From DQ towards DQG, one inequality at a time: 2H-1,2,3-triazole (C₂H₃N₃), (6e, 5o)

The model geometry is planar C2v, with these bond lengths in Å: C1–C2 1.40; C1–N3, C2–N1 1.32; N1–N2, N2–N3 1.31; C1–H1, C2–H2 1.07; N2–H3 1.01. Angles: N3–N2–N1 115°, H2–C2–N1 122°. H is the Coulomb Hamiltonian of 6 electrons in the 5 natural orbitals of a ¹A₁ CASSCF/cc-pVDZ solution, with 15 inner orbitals (9 a₁, 6 b₂) kept full. This finite model is defined by its integrals in double precision, and its lower bounds say nothing about the continuum.

Orbitals (C2v labels; main atomic weights):
1 (b₁): π(N–N); N2 2p 71%, N1/N3 2p 28%
2 (b₁): π(C1–C2); C 2p 82%, N1/N3 2p 11%
3 (a₂): π(C–N); N1/N3 2p 76%, C 2p 23%
4 (b₁): π*(C–N, N–N); N1/N3 2p 60%, N2 2p 22%
5 (a₂): π*(C–C, C–N); C 2p 76%, N1/N3 2p 23%

The determinant Φ with occupations |22200⟩ lies at −240.7991 hartree. E is H's lowest singlet eigenvalue, in millihartree (mEh) from there, and −E will be called the correlation energy. Starting from the DQ lower bound, how much does each short violated inequality of type G buy?

Energy bounds are rounded outwards (lower ones down, upper ones up). The gaps and percentages that follow come from the printed numbers.

⟨H⟩ is linear in the one- and two-electron density matrices (the moments), so its minimum under conditions that every state obeys is a lower bound, here certified in interval arithmetic. The minimizing moments are called the optimum. With annihilators a, occupations n = a†a and their total N, ⟨B†B⟩ ≥ 0 for any linear combination B of monomials aa (D), a†a† (Q) or a†a (G). The moments are spin-invariant, and obey the sum rules ⟨X(N − 6)⟩ = ⟨XS_z⟩ = 0 for X = 1 or a†a.

Full CI (28 ¹A₁ functions) gives a state Ψ with the leading weights |22200⟩ 0.926, |22020⟩ 0.025, |21111⟩ 0.021, |20202⟩ 0.011, |12111⟩ 0.0048, |02220⟩ 0.0042 and occupations 1.986, 1.950, 1.914, 0.093, 0.056. Ψ proves E ≤ −60.39 and is numerically exact, so a lower bound's gap to that is its own slack. DQ gives E ≥ −125.9, a gap of 108% of the correlation energy, and DQG gives E ≥ −64.20 (6.3%, in 0.03 s). Each step below finds a few monomials that expose a violation in the last optimum, imposes the condition on all their combinations (a small block of its matrix), and minimizes again. Progress is given as a share of the way from DQ to DQG. Moments are uncertified, and those of the DQ optimum include the occupations 1.974, 1.870, 1.860, 0.156, 0.140.

Step 1. The optimum violates G on orbitals 4 [π*(C–N, N–N)] and 5 [π*(C–C, C–N)]. Take B₁ = a†₅↓a₄↓ and B₂ = a†₄↑a₅↑.
rounded mean of | Ψ | DQ
B₁†B₁ = n₄↓(1−n₅↓) = n₄↓ − n₄↓n₅↓ | 0.042 | 0.009
B₂†B₂ = (1−n₄↑)n₅↑ = n₅↑ − n₄↑n₅↑ | 0.024 | 0.001
B₁†B₂ = a†₄↓a₅↓a†₄↑a₅↑ = a†₄↑a†₄↓a₅↓a₅↑ | 0.015 | 0.065
In the last column the cross term's size exceeds the Cauchy–Schwarz limit √(0.009×0.001) = 0.003. For B = B₁ − B₂, ⟨B†B⟩ = 0.009 + 0.001 − 2×0.065 = −0.120, against 0.036 in Ψ. Then E ≥ −122.3, up by 3.6, and 5.8% of the way.

Step 2. The optimum violates G on orbitals 2 [π(C1–C2)] and 3 [π(C–N)]. Take B₁ = a†₃↑a₃↓ and B₂ = a†₂↑a₂↓.
rounded mean of | Ψ | after step 1
B₁†B₁ = (1−n₃↑)n₃↓ = n₃↓ − n₃↑n₃↓ | 0.013 | −0.012
B₂†B₂ = (1−n₂↑)n₂↓ = n₂↓ − n₂↑n₂↓ | 0.011 | −0.013
B₁†B₂ = a†₃↓a₃↑a†₂↑a₂↓ = a†₂↑a†₃↓a₃↑a₂↓ | −0.006 | 0.033
The last column's −0.013 for B₂ is already impossible, and the cross term makes it worse. For B = B₁ − B₂, ⟨B†B⟩ = −0.012 − 0.013 − 2×0.033 = −0.091, against 0.036 in Ψ. Then E ≥ −119.7, up by 2.6, and 10% of the way.

Step 3. The optimum violates G on orbitals 2 [π(C1–C2)], 3 [π(C–N)], 4 [π*(C–N, N–N)] and 5 [π*(C–C, C–N)]. Take B₁ = a†₄↑a₃↑, B₂ = a†₃↓a₄↓ and B₃ = a†₂↑a₅↑.
rounded mean of | Ψ | after step 2
B₁†B₁ = n₃↑(1−n₄↑) = n₃↑ − n₃↑n₄↑ | 0.943 | 0.902
B₂†B₂ = (1−n₃↓)n₄↓ = n₄↓ − n₃↓n₄↓ | 0.032 | 0.089
B₃†B₃ = (1−n₂↑)n₅↑ = n₅↑ − n₂↑n₅↑ | 0.015 | 0.078
B₁†B₂ = a†₃↑a₄↑a†₃↓a₄↓ = a†₃↑a†₃↓a₄↓a₄↑ | −0.157 | −0.223
B₁†B₃ = a†₃↑a₄↑a†₂↑a₅↑ = −a†₂↑a†₃↑a₅↑a₄↑ | 0.049 | 0.250
B₂†B₃ = a†₄↓a₃↓a†₂↑a₅↑ = −a†₂↑a†₄↓a₅↑a₃↓ | −0.013 | 0.012
For B = B₁ + 2B₂ − 2B₃, the last column gives ⟨B†B⟩ = 0.902 + 4×0.089 + 4×0.078 − 4×0.223 − 4×0.250 − 8×0.012 = −0.418, against 0.411 in Ψ. Then E ≥ −112.2, up by 7.5, and 22% of the way.

Step 4. The optimum violates G on orbitals 2 [π(C1–C2)], 3 [π(C–N)], 4 [π*(C–N, N–N)] and 5 [π*(C–C, C–N)]. Take B₁ = a†₅↑a₃↑, B₂ = a†₂↑a₄↑ and B₃ = a†₂↓a₄↓.
rounded mean of | Ψ | after step 3
B₁†B₁ = n₃↑(1−n₅↑) = n₃↑ − n₃↑n₅↑ | 0.944 | 0.897
B₂†B₂ = (1−n₂↑)n₄↑ = n₄↑ − n₂↑n₄↑ | 0.013 | 0.052
B₃†B₃ = (1−n₂↓)n₄↓ = n₄↓ − n₂↓n₄↓ | 0.013 | 0.052
B₁†B₂ = a†₃↑a₅↑a†₂↑a₄↑ = a†₂↑a†₃↑a₅↑a₄↑ | −0.049 | −0.212
B₁†B₃ = a†₃↑a₅↑a†₂↓a₄↓ = a†₂↓a†₃↑a₅↑a₄↓ | −0.083 | −0.171
B₂†B₃ = a†₄↑a₂↑a†₂↓a₄↓ = −a†₂↓a†₄↑a₄↓a₂↑ | 0.008 | −0.009
For B = B₁ + 2B₂ + 2B₃, the last column gives ⟨B†B⟩ = 0.897 + 4×0.052 + 4×0.052 − 4×0.212 − 4×0.171 − 8×0.009 = −0.291, against 0.584 in Ψ. Then E ≥ −110.2, up by 2.0, and 25% of the way.

Step 5. The optimum violates G on orbitals 2 [π(C1–C2)], 3 [π(C–N)], 4 [π*(C–N, N–N)] and 5 [π*(C–C, C–N)]. Take B₁ = a†₅↑a₃↑, B₂ = a†₃↓a₅↓ and B₃ = a†₂↑a₄↑.
rounded mean of | Ψ | after step 4
B₁†B₁ = n₃↑(1−n₅↑) = n₃↑ − n₃↑n₅↑ | 0.944 | 0.902
B₂†B₂ = (1−n₃↓)n₅↓ = n₅↓ − n₃↓n₅↓ | 0.015 | 0.075
B₃†B₃ = (1−n₂↑)n₄↑ = n₄↑ − n₂↑n₄↑ | 0.013 | 0.067
B₁†B₂ = a†₃↑a₅↑a†₃↓a₅↓ = a†₃↑a†₃↓a₅↓a₅↑ | −0.058 | −0.156
B₁†B₃ = a†₃↑a₅↑a†₂↑a₄↑ = a†₂↑a†₃↑a₅↑a₄↑ | −0.049 | −0.218
B₂†B₃ = a†₅↓a₃↓a†₂↑a₄↑ = −a†₂↑a†₅↓a₄↑a₃↓ | 0.006 | −0.020
For B = B₁ + 2B₂ + 2B₃, the last column gives ⟨B†B⟩ = 0.902 + 4×0.075 + 4×0.067 − 4×0.156 − 4×0.218 − 8×0.020 = −0.186, against 0.676 in Ψ. Then E ≥ −109.0, up by 1.2, and 27% of the way.

Step 6. The optimum violates G on orbitals 2 [π(C1–C2)], 3 [π(C–N)], 4 [π*(C–N, N–N)] and 5 [π*(C–C, C–N)]. Take B₁ = a†₅↑a₂↑, B₂ = a†₃↑a₄↑ and B₃ = a†₄↓a₅↓.
rounded mean of | Ψ | after step 5
B₁†B₁ = n₂↑(1−n₅↑) = n₂↑ − n₂↑n₅↑ | 0.962 | 0.913
B₂†B₂ = (1−n₃↑)n₄↑ = n₄↑ − n₃↑n₄↑ | 0.032 | 0.078
B₃†B₃ = (1−n₄↓)n₅↓ = n₅↓ − n₄↓n₅↓ | 0.024 | 0.007
B₁†B₂ = a†₂↑a₅↑a†₃↑a₄↑ = −a†₂↑a†₃↑a₅↑a₄↑ | 0.049 | 0.204
B₁†B₃ = a†₂↑a₅↑a†₄↓a₅↓ = a†₂↑a†₄↓a₅↓a₅↑ | 0.000 | −0.020
B₂†B₃ = a†₄↑a₃↑a†₄↓a₅↓ = a†₄↑a†₄↓a₅↓a₃↑ | 0.000 | 0.028
For B = B₁ − 3B₂ + 4B₃, the last column gives ⟨B†B⟩ = 0.913 + 9×0.078 + 16×0.007 − 6×0.204 − 8×0.020 − 24×0.028 = −0.329, against 1.340 in Ψ. Then E ≥ −108.6, up by 0.4, and 28% of the way.

Step 7. The optimum violates G on orbitals 1 [π(N–N)], 2 [π(C1–C2)] and 3 [π(C–N)]. Take B₁ = a†₃↓a₁↓, B₂ = a†₃↓a₂↓ and B₃ = a†₁↑a₃↑.
rounded mean of | Ψ | after step 6
B₁†B₁ = n₁↓(1−n₃↓) = n₁↓ − n₁↓n₃↓ | 0.042 | 0.061
B₂†B₂ = n₂↓(1−n₃↓) = n₂↓ − n₂↓n₃↓ | 0.039 | 0.018
B₃†B₃ = (1−n₁↑)n₃↑ = n₃↑ − n₁↑n₃↑ | 0.006 | 0.003
B₁†B₂ = (1 − n₃↓)a†₁↓a₂↓ | 0.001 | 0.015
B₁†B₃ = a†₁↓a₃↓a†₁↑a₃↑ = a†₁↑a†₁↓a₃↓a₃↑ | 0.011 | 0.019
B₂†B₃ = a†₂↓a₃↓a†₁↑a₃↑ = a†₁↑a†₂↓a₃↓a₃↑ | −0.003 | −0.011
For B = B₁ − B₂ − 2B₃, the last column gives ⟨B†B⟩ = 0.061 + 0.018 + 4×0.003 − 2×0.015 − 4×0.019 − 4×0.011 = −0.059, against 0.047 in Ψ. Then E ≥ −107.8, up by 0.8, and 29% of the way.

Step 8. The optimum violates G on orbitals 2 [π(C1–C2)], 3 [π(C–N)], 4 [π*(C–N, N–N)] and 5 [π*(C–C, C–N)]. Take B₁ = a†₅↓a₂↓, B₂ = a†₃↓a₄↓ and B₃ = a†₂↑a₅↑.
rounded mean of | Ψ | after step 7
B₁†B₁ = n₂↓(1−n₅↓) = n₂↓ − n₂↓n₅↓ | 0.962 | 0.920
B₂†B₂ = (1−n₃↓)n₄↓ = n₄↓ − n₃↓n₄↓ | 0.032 | 0.073
B₃†B₃ = (1−n₂↑)n₅↑ = n₅↑ − n₂↑n₅↑ | 0.015 | 0.064
B₁†B₂ = a†₂↓a₅↓a†₃↓a₄↓ = −a†₂↓a†₃↓a₅↓a₄↓ | 0.049 | 0.190
B₁†B₃ = a†₂↓a₅↓a†₂↑a₅↑ = a†₂↑a†₂↓a₅↓a₅↑ | −0.105 | −0.174
B₂†B₃ = a†₄↓a₃↓a†₂↑a₅↑ = −a†₂↑a†₄↓a₅↑a₃↓ | −0.013 | 0.006
For B = B₁ − 3B₂ + 3B₃, the last column gives ⟨B†B⟩ = 0.920 + 9×0.073 + 9×0.064 − 6×0.190 − 6×0.174 − 18×0.006 = −0.139, against 0.695 in Ψ. Then E ≥ −107.6, up by 0.2, and 30% of the way.

Step 9. The optimum violates G on orbitals 1 [π(N–N)], 4 [π*(C–N, N–N)] and 5 [π*(C–C, C–N)]. Take B₁ = a†₅↓a₄↓, B₂ = a†₁↑a₅↑ and B₃ = a†₄↑a₅↑.
rounded mean of | Ψ | after step 8
B₁†B₁ = n₄↓(1−n₅↓) = n₄↓ − n₄↓n₅↓ | 0.042 | 0.017
B₂†B₂ = (1−n₁↑)n₅↑ = n₅↑ − n₁↑n₅↑ | 0.002 | 0.013
B₃†B₃ = (1−n₄↑)n₅↑ = n₅↑ − n₄↑n₅↑ | 0.024 | 0.008
B₁†B₂ = a†₄↓a₅↓a†₁↑a₅↑ = a†₁↑a†₄↓a₅↓a₅↑ | 0.000 | 0.014
B₁†B₃ = a†₄↓a₅↓a†₄↑a₅↑ = a†₄↑a†₄↓a₅↓a₅↑ | 0.015 | 0.012
B₂†B₃ = −n₅↑a†₄↑a₁↑ | −0.001 | −0.005
For B = B₁ − B₂ − B₃, the last column gives ⟨B†B⟩ = 0.017 + 0.013 + 0.008 − 2×0.014 − 2×0.012 − 2×0.005 = −0.024, against 0.036 in Ψ. Then E ≥ −107.2, up by 0.4, and 30% of the way.

Step 10. The optimum violates G on orbitals 1 [π(N–N)], 3 [π(C–N)], 4 [π*(C–N, N–N)] and 5 [π*(C–C, C–N)]. Take B₁ = a†₄↑a₃↑, B₂ = a†₁↑a₅↑ and B₃ = a†₁↓a₅↓.
rounded mean of | Ψ | after step 9
B₁†B₁ = n₃↑(1−n₄↑) = n₃↑ − n₃↑n₄↑ | 0.943 | 0.916
B₂†B₂ = (1−n₁↑)n₅↑ = n₅↑ − n₁↑n₅↑ | 0.002 | 0.012
B₃†B₃ = (1−n₁↓)n₅↓ = n₅↓ − n₁↓n₅↓ | 0.002 | 0.012
B₁†B₂ = a†₃↑a₄↑a†₁↑a₅↑ = −a†₁↑a†₃↑a₅↑a₄↑ | −0.022 | −0.095
B₁†B₃ = a†₃↑a₄↑a†₁↓a₅↓ = −a†₁↓a†₃↑a₅↓a₄↑ | −0.039 | −0.095
B₂†B₃ = a†₅↑a₁↑a†₁↓a₅↓ = −a†₁↓a†₅↑a₅↓a₁↑ | 0.002 | −0.002
For B = B₁ + 4B₂ + 4B₃, the last column gives ⟨B†B⟩ = 0.916 + 16×0.012 + 16×0.012 − 8×0.095 − 8×0.095 − 32×0.002 = −0.284, against 0.583 in Ψ. Then E ≥ −106.9, up by 0.3, and 31% of the way.

Some later steps, taken in the same way:
step | type | the block's lowest eigenvalue | E ≥ | of the way | gap over −E
15 | G | −0.0045 | −105.4 | 33% | 75%
20 | G | −0.0015 | −105.2 | 34% | 74%
23 | G | −0.00030 | −105.1 | 34% | 74%

At step 10, withdrawing the block of step 1, 2, 3, 4, 5, 6, 7, 8, 9 or 10 would cost under 0.1, 0.3, 4.1, 0.7, 1.9, 1.0, 0.4, 0.3, 0.5 or 0.3 mEh. After step 23 the search finds nothing more to add. After step 23, the whole matrix still has an eigenvalue of −0.15 in G.